# A lower bound for every wave function made of electron pairs in fixed orbitals: 6 electrons in 6 orbitals of the penta-2,4-dieniminium ion

The penta-2,4-dieniminium ion (C₅H₈N⁺, SMILES C=C/C=C/C=[NH2+], with its heavy atoms numbered from the left). Bond lengths in Å: C1–C2 1.34; C2–C3 1.42; C3–C4 1.37; C4–C5 1.40. We keep 6 electrons in 6 delocalized RHF/6-31G orbitals, named by their main parts, and freeze the other 38. Filled in the mean field: 1 = σ(C2–C3), 2 = π(C3–C4–C5) + π(C1–C2), 3 = π(C3–C4–C5) − π(C1–C2). Empty: 4 = π*(C3–C4) − π*(C1–C2), 5 = π*(C3–C4) + π*(C1–C2), 6 = σ*(C2–C3). Only h_pp and the Coulomb and exchange integrals are kept, as no others matter below.

H = Σ h_pq E_pq + ½ Σ (pq|rs) (E_pq E_rs − δ_qr E_ps), where E_pq = a†_p↑ a_q↑ + a†_p↓ a_q↓. It is defined by these rounded integrals, in millihartree, with h_pq = h_qp and (pq|rs) = (qp|rs) = (rs|pq). Any others are zero.
h11 = −3115, h22 = −2216, h33 = −1975, h44 = −1888, h55 = −1922, h66 = −1992
(11|11) = 732, (11|22) = 383, (11|33) = 327, (11|44) = 378, (11|55) = 448, (11|66) = 668, (22|22) = 349, (22|33) = 293, (22|44) = 325, (22|55) = 332, (22|66) = 377, (33|33) = 320, (33|44) = 309, (33|55) = 334, (33|66) = 334, (44|44) = 363, (44|55) = 357, (44|66) = 375, (55|55) = 418, (55|66) = 460, (66|66) = 662
(12|12) = 28, (13|13) = 11, (14|14) = 27, (15|15) = 18, (16|16) = 153, (23|23) = 97, (24|24) = 71, (25|25) = 55, (26|26) = 13, (34|34) = 75, (35|35) = 67, (36|36) = 10, (45|45) = 119, (46|46) = 14, (56|56) = 31

Proved bounds are rounded outwards, the gaps between them come from the printed numbers, and a number after “at most” is rounded up. Means, estimates and other approximate numbers below are rounded one at a time, so a list of them can miss its exact total in the last digit, and one that shows as zero may just be small.

Let E be the lowest energy of 6 electrons among states in which each of these orbitals is either empty or doubly occupied (seniority zero). They include perfect pairing, the antisymmetrized geminal power and pair coupled cluster in these orbitals, so a lower bound on E limits the expectation value of H in any of those wave functions.

## Pairs as hard-core bosons

Let b_p = a_p↓ a_p↑ and N_p = b_p†b_p, which is 0 or 1. The b of different orbitals commute, and b_p b_p† = 1 − N_p. On these states
H = Σ_p (2 h_pp + (pp|pp)) N_p + Σ_{p<q} (4 (pp|qq) − 2 K_pq) N_p N_q + Σ_{p<q} K_pq (b_p†b_q + b_q†b_p),
with K_pq = (pq|pq). Count departures from the mean-field state Φ by x_i = 1 − N_i for its filled orbitals and x_a = N_a for its empty ones. Then the first two sums are
D = −9471 + 2736 x1 + 1629 x2 + 1366 x3 + 289 x4 + 750 x5 + 1842 x6 + 1476 x1x2 + 1286 x1x3 − 1458 x1x4 − 1756 x1x5 − 2366 x1x6 + 978 x2x3 − 1158 x2x4 − 1218 x2x5 − 1482 x2x6 − 1086 x3x4 − 1202 x3x5 − 1316 x3x6 + 1190 x4x5 + 1472 x4x6 + 1778 x5x6

## A trial state

Moving a pair from i to a raises D by some Δ. If that were the only excitation, it would have the amplitude −t, with t = K/(Δ/2 + √(Δ²/4 + K²)), and would lower the energy by K t. These are the main ones.

| i → a | K | Δ | t | K t |
| --- | --- | --- | --- | --- |
| 1 → 4 | 27 | 1567 | 0.017 | 0.5 |
| 1 → 5 | 18 | 1730 | 0.010 | 0.2 |
| 1 → 6 | 153 | 2212 | 0.0688 | 10.5 |
| 2 → 4 | 71 | 760 | 0.093 | 6.6 |
| 2 → 5 | 55 | 1161 | 0.047 | 2.6 |
| 2 → 6 | 13 | 1989 | 0.007 | 0.1 |
| 3 → 4 | 75 | 569 | 0.1296 | 9.7 |
| 3 → 5 | 67 | 914 | 0.073 | 4.9 |
| 3 → 6 | 10 | 1892 | 0.005 | 0.1 |

Tuning the amplitudes numerically for the lowest energy gives
ψ = exp(−0.01 b4†b1 − 0.01 b5†b1 − 0.07 b6†b1 − 0.07 b4†b2 − 0.04 b5†b2 − 0.1 b4†b3 − 0.06 b5†b3) Φ.
Summing exactly over its 16 configurations gives ⟨x⟩ ≈ (0.005, 0.006, 0.013, 0.015, 0.005, 0.005). D has the mean −9445.5 and the hops −55.1, both rounded up, so E ≤ −9500.6.

## A nearly linear bound on D

The squares will need a positive multiple of each x, so first get rid of most of D's products. They are large, but they are nearly those of the square of the total charge. With y_i = −x_i and y_a = x_a, the sum Σ y is zero, so we may subtract (Σ λ_p y_p)(Σ y). That takes λ_p + λ_q from the coefficient of each y_p y_q, and λ_p from that of x_p, as x² = x. If every y_p y_q had the same coefficient, taking each λ to be half of it would remove them all. In general we tune the λ numerically for the best final bound, together with the bounds on the products that remain. That tuning allows the square of any combination of the b, or of the b†, and not only the simpler squares in the next section. Tuning the λ, with general squares and nothing rounded, reaches a lower bound of about −9502.9 (computed, not proved). With
λ = (931, 545, 433, 527, 769, 945),
D = −9471 + 1805 x1 + 1084 x2 + 933 x3 − 238 x4 − 19 x5 + 897 x6 − 78 x1x3 − 56 x1x5 − 490 x1x6 − 86 x2x4 + 96 x2x5 + 8 x2x6 − 126 x3x4 + 62 x3x6 − 106 x4x5 + 64 x5x6
Keep each positive product k_ia x_i x_a whose filled and empty orbitals are joined by a hop, and drop the other positive products. Bound each negative one by its own x, using x_p (1 − x_q) ≥ 0:
−78 x1x3 ≥ −78 x1, −56 x1x5 ≥ −56 x1, −490 x1x6 ≥ −490 x6, −86 x2x4 ≥ −86 x2, −126 x3x4 ≥ −126 x3, −106 x4x5 ≥ −106 x5
That leaves
D ≥ −9471 + 1671 x1 + 998 x2 + 807 x3 − 238 x4 − 125 x5 + 407 x6 + 96 x2x5 + 8 x2x6 + 62 x3x6

## Squares that vanish to first order

To first order in its amplitudes, a state like ψ is annihilated by B_i = b_i† + Σ_a t_ia b_a† and by B_a = b_a + Σ_i t_ia b_i. Subtract Σ z_p B_p†B_p from H. Subtract the square of b_i†b_a + t_ia too, with the weight k_ia, which uses up a kept product and costs k_ia t_ia². That removes the hop between i and a exactly if t_ia = K_ia/(z_i + z_a + k_ia). The squares of the B also contain z_p x_p + r_p (1 − x_p), where r_p = Σ_q z_q t_pq², which we round up, and the r are what lowers the bound. A hop c between two filled or two empty orbitals becomes a square when |c| (x_p + x_q) is added, so that is taken from the x too. The z should be as large as all this allows. Subtracting μ Σ y trades the filled orbitals' coefficients against the empty ones'. The numerically tuned value μ = −534 leaves room for
z = (1106, 353, 187, 188, 275, 906)
B1 = b1† + (27/1294) b4† + (18/1381) b5† + (153/2012) b6†
B2 = b2† + (71/541) b4† + (55/724) b5† + (13/1267) b6†
B3 = b3† + (75/375) b4† + (67/462) b5† + (10/1155) b6†
B4 = b4 + (27/1294) b1 + (71/541) b2 + (75/375) b3
B5 = b5 + (18/1381) b1 + (55/724) b2 + (67/462) b3
B6 = b6 + (153/2012) b1 + (13/1267) b2 + (10/1155) b3

The squares' cross terms also change the hops between two filled or two empty orbitals, to c = K_pq − Σ_s z_s t_ps t_qs. The table below adds up their unrounded sizes for each orbital, and rounds up. The c are about
26.5 for 1–2, 9.1 for 1–3, 89.0 for 2–3, 109.8 for 4–5, 11.4 for 4–6, 29.4 for 5–6

| orbital | coefficient of x, with μ | z | r | sizes of its leftover hops | what is left |
| --- | --- | --- | --- | --- | --- |
| 1 | 1137 | 1106 | 5.37 | 35.7 | 0.67 |
| 2 | 464 | 353 | 4.93 | 115.5 | 0.43 |
| 3 | 273 | 187 | 13.38 | 98.1 | 1.28 |
| 4 | 296 | 188 | 14.05 | 121.3 | 0.75 |
| 5 | 409 | 275 | 6.16 | 139.2 | 0.96 |
| 6 | 941 | 906 | 6.45 | 40.9 | 0.55 |

No leftover is negative. The terms k t² add up to at most 0.56. Hence E ≥ −9471 − 5.37 − 4.93 − 13.38 − 14.05 − 6.16 − 6.45 − 0.56 = −9521.9.

The lower bound is at most 21.3 below the upper bound. Evaluating each nonnegative part in ψ shows where that slack lies.

| part | slack |
| --- | --- |
| the squares for the filled orbitals | 5.3 |
| the squares for the empty orbitals | 5.3 |
| the squares for the leftover hops | 8.7 |
| the squares of the b_i†b_a + t | 0.1 |
| the products that were dropped or bounded | 1.8 |
| the leftover terms in x, and rounding | 0.1 |

## Putting the other hops to work

A hop K between two filled or two empty orbitals was paid for by the plain square of b_p + b_q or its adjoint, which doesn't vanish on ψ. Use the square of B_p + B_q instead. It pays for part of the main hops as well, and should win back up to about K Σ_s (t_ps + t_qs)².

| hop | K | estimated gain |
| --- | --- | --- |
| 1–2 | 28 | 1.1 |
| 1–3 | 11 | 0.9 |
| 2–3 | 97 | 15.4 |
| 4–5 | 119 | 19.4 |
| 4–6 | 14 | 1.0 |
| 5–6 | 31 | 1.2 |

Do this for 1–2, 2–3, 4–5, 4–6 and 5–6, and skip any hop whose estimate is under 5% of the largest. So subtract Σ Z_pq B_p†B_q, where the matrix Z has z on its diagonal and these K off it, and is positive definite. The amplitudes must now solve Σ_j Z_ij t_ja + Σ_b t_ib Z_ba + k_ia t_ia = K_ia, and r_p = Σ t_pq Z_qs t_sp. With μ = −522, take
z = (1143, 472, 277, 284, 393, 931)
B1 = b1† + 0.0161 b4† + 0.0083 b5† + 0.0735 b6†
B2 = b2† + 0.0734 b4† + 0.0401 b5† + 0.0058 b6†
B3 = b3† + 0.1049 b4† + 0.0754 b5† + 0.0044 b6†
B4 = b4 + 0.0161 b1 + 0.0734 b2 + 0.1049 b3
B5 = b5 + 0.0083 b1 + 0.0401 b2 + 0.0754 b3
B6 = b6 + 0.0735 b1 + 0.0058 b2 + 0.0044 b3

The squares' cross terms also change the hops between two filled or two empty orbitals, to c = K_pq − Z_pq − Σ t_ps Z_su t_uq. The table below adds up their unrounded sizes for each orbital, and rounds up. The c are about
−1.2 for 1–2, 9.4 for 1–3, −4.6 for 2–3, −4.7 for 4–5, −1.9 for 4–6, −1.0 for 5–6

| orbital | coefficient of x, with μ | z | r | sizes of its leftover hops | what is left |
| --- | --- | --- | --- | --- | --- |
| 1 | 1149 | 1143 | 5.24 | 10.7 | 0.54 |
| 2 | 476 | 472 | 2.93 | 5.8 | 1.13 |
| 3 | 285 | 277 | 7.3 | 14.1 | 1.2 |
| 4 | 284 | 284 | 7.45 | 6.7 | 0.75 |
| 5 | 397 | 393 | 3.02 | 5.8 | 1.22 |
| 6 | 929 | 931 | 6.23 | 3 | 1.23 |

No leftover is negative. Rounding the amplitudes leaves hops between filled and empty orbitals whose sizes add up to at most 0.37. The terms k t² add up to at most 0.16. Hence E ≥ −9471 − 5.24 − 2.93 − 7.3 − 7.45 − 3.02 − 6.23 − 0.37 − 0.16 = −9503.7.

The lower bound is at most 3.1 below the upper bound. Evaluating each nonnegative part in ψ shows where that slack lies.

| part | slack |
| --- | --- |
| the squares for the filled orbitals | 0.2 |
| the squares for the empty orbitals | 0.3 |
| the squares for the leftover hops | 0.3 |
| the squares of the b_i†b_a + t | 0.0 |
| the products that were dropped or bounded | 1.8 |
| the leftover terms in x, and rounding | 0.5 |

## Testing a natural-orbital functional

Piris's functional PNOF7 prescribes the means of x_p x_q and b_p†b_q directly, without a wave function. Pair the orbitals as 1–6 and 3–4, and let φ_p = √(⟨x_p⟩(1 − ⟨x_p⟩)). The two orbitals of a pair are excited together, with ⟨b_i†b_a⟩ = −φ_i. Orbitals of different pairs are excited independently, and yet have ⟨b_p†b_q⟩ = −φ_p φ_q. With ⟨x⟩ = 0.005 and 0.018 for the pairs, which is near its minimum, and 0 for any other orbital, its energy is about −9492.4. That is above the proved bound, so this test doesn't rule these means out. We paired only orbitals whose t in the first table is over 0.05, and more pairs could lower that energy.

## Result

So −9503.7 ≤ E ≤ −9500.6 is proved for this Hamiltonian. The window is 3.1 millihartree wide, against the 29.6 by which the upper bound lies below the mean-field determinant. Diagonalizing in floating point gives E ≈ −9500.8, which isn't part of the proof.